Bottom of the lowest band, from local energies, in a hexagonal lattice with space group P6₃22

A particle in the infinite continuum has H = −∇² + V, where

V = −0.2 C₁ + 0.2 C₂
C₁ = [sin x − sin y − sin(x − y)] sin z
C₂ = [sin(2x − y) − sin(x − 2y) − sin(x + y)] cos z

The coordinates are the phases bᵢ·r of the cell's reciprocal basis, so ∇² = ∂x² + ∂x∂y + ∂y² + 0.25∂z², with energies in units of ħ²b₁²/2m. Reciprocal vectors G = (h, j, l) have integer entries, and |G|² = h² + hj + j² + 0.25l². Bound the least energy E₀, which is measured from V's mean.

Bounds are rounded outwards (lower ones down, upper ones up). Percentages come from the printed numbers.

Term by term V ≥ −(0.2×3 + 0.2×3) = −1.2, and subdividing the cell proves V ≥ v = −0.52. To improve on E₀ ≥ −0.52, write H = (∇ + ∇S)†·(∇ + ∇S) + ε, with S real and periodic. Here ε = V + ∇²S − |∇S|² is the local energy of exp(−S). The first term is nonnegative and annihilates exp(−S), so min ε ≤ E₀ ≤ max ε (Barta).

Build S from C₁ and C₂. Each symmetrized wave C below has −∇²C = tC, so its coefficient in ∇Cᵢ·∇Cⱼ is that in CᵢCⱼ times (tᵢ + tⱼ − t)/2.

wave | t | size at most
C₁ | 1.25 | 3
C₂ | 3.25 | 3
C₃ = cos x + cos y + cos(x − y) | 1 | 3
C₄ = cos 2z | 1 | 1
C₅ = [cos x + cos y + cos(x − y)] cos 2z | 2 | 3
C₆ = cos(2x − y) + cos(x − 2y) + cos(x + y) | 3 | 3
C₇ = cos 2x + cos 2y + cos(2x − 2y) | 4 | 3
C₈ = [cos(2x − y) + cos(x − 2y) + cos(x + y)] cos 2z | 4 | 3
C₉ = [cos 2x + cos 2y + cos(2x − 2y)] cos 2z | 5 | 3
C₁₀ = [cos(3x − 2y) − cos(3x − y) − cos(2x − 3y) + cos(2x + y) + cos(x − 3y) − cos(x + 2y)] sin 2z | 8 | 6
C₁₁ = cos 3x + cos 3y + cos(3x − 3y) | 9 | 3
C₁₂ = [cos 3x + cos 3y + cos(3x − 3y)] cos 2z | 10 | 3
C₁₃ = cos(4x − 2y) + cos(2x − 4y) + cos(2x + 2y) | 12 | 3
C₁₄ = [cos(4x − 2y) + cos(2x − 4y) + cos(2x + 2y)] cos 2z | 13 | 3

C₁² = 3/4 − (1/2) C₃ − (3/4) C₄ + (1/2) C₅ + (1/2) C₆ − (1/4) C₇ − (1/2) C₈ + (1/4) C₉, so |∇C₁|² = 15/16 − (3/8) C₃ − (9/16) C₄ + (1/8) C₅ − (1/8) C₆ + (3/16) C₇ + (3/8) C₈ − (5/16) C₉
C₁C₂ = (1/4) C₁₀, so ∇C₁·∇C₂ = −(7/16) C₁₀
C₂² = 3/4 + (3/4) C₄ − (1/2) C₆ − (1/2) C₈ + (1/2) C₁₁ + (1/2) C₁₂ − (1/4) C₁₃ − (1/4) C₁₄, so |∇C₂|² = 39/16 + (33/16) C₄ − (7/8) C₆ − (5/8) C₈ − (5/8) C₁₁ − (7/8) C₁₂ + (11/16) C₁₃ + (13/16) C₁₄

For S = s₁C₁ + s₂C₂, ε has mean −0.9375 s₁² − 2.4375 s₂², and its terms include C₁ times −0.2 − 1.25 s₁ and C₂ times 0.2 − 3.25 s₂.

The coefficients −0.16 and 4/65 would make ∇²S cancel V. Tuned for a term-by-term estimate, S = −0.16 C₁ + 0.061 C₂ gives
ε = −0.0330699375 + 0.00175 C₂ + 0.0096 C₃ + 0.0067254375 C₄ − 0.0032 C₅ + 0.006455875 C₆ − 0.0048 C₇ − 0.007274375 C₈ + 0.008 C₉ − 0.00854 C₁₀ + 0.002325625 C₁₁ + 0.003255875 C₁₂ − 0.0025581875 C₁₃ − 0.0030233125 C₁₄.
The waves add up to at most 0.21470 in size, so E₀ ≥ −0.2478.

Tuned for the true minimum, S = −0.14 C₁ + 0.059 C₂ gives
ε = −0.0268599375 − 0.025 C₁ + 0.00825 C₂ + 0.00735 C₃ + 0.0038454375 C₄ − 0.00245 C₅ + 0.005495875 C₆ − 0.003675 C₇ − 0.005174375 C₈ + 0.006125 C₉ − 0.0072275 C₁₀ + 0.002175625 C₁₁ + 0.003045875 C₁₂ − 0.0023931875 C₁₃ − 0.0028283125 C₁₄.
At (0, π, π/2), ε ≈ −0.0784, and subdivision proves −0.0914 ≤ ε ≤ 0.065 everywhere.

Since min ε is concave in S, it can be maximized numerically, and then proved by subdivision. The listed waves join S in order of their terms' sizes in the last ε above. The shortfall is measured from the upper end of −0.033284 ≤ E₀ ≤ −0.033283, which Ritz's method and a Schur complement give in 523 fully symmetric functions (the ground state is positive, so it has that symmetry).

waves in S | rounded coefficients of C₁, C₂ | E₀ ≥ | relative shortfall | time
C₁ and C₂ | −0.14, 0.059 | −0.0908 | 173% | 0.2 s
+ C₃, C₁₀ | −0.14, 0.061 | −0.0704 | 112% | 0.6 s
+ C₆, C₈, C₉ | −0.15, 0.059 | −0.0518 | 56% | 3.2 s
+ C₄, C₅, C₇, C₁₁, C₁₂, C₁₃, C₁₄ | −0.16, 0.061 | −0.0377 | 13% | 0.6 s
+ 14 more from the previous row's ε | −0.16, 0.061 | −0.0346 | 4.0% | 0.98 s

Second-order perturbation theory gives −0.2²×(3/4)/1.25 − 0.2²×(3/4)/3.25 ≈ −0.03323, which is provably too high, by about 0.16% of |E₀|.

Scale V by λ, and compare the first row's bound and relative shortfall with those of the Schur complement on the 8 functions of least t, which lowers λV among the rest to a floor proved afresh for each λ. Barta's bounds use the unrounded coefficients.

λ | E₀ at most | floor of λV | rounded coefficients in S | Barta | Schur
0.25 | −0.002077172 | −0.13 | −0.040, 0.015 | −0.00635 (206%) | −0.002077191 (0.00091%)
1 | −0.033283 | −0.52 | −0.14, 0.059 | −0.0908 (173%) | −0.033304 (0.063%)
4 | −0.516 | −2.08 | −0.40, 0.15 | −0.869 (68%) | −0.537 (4.1%)
16 | −4.70 | −8.32 | −0.92, 0.36 | −5.43 (16%) | −6.51 (39%)

Barta's bound is the higher only at λ = 16.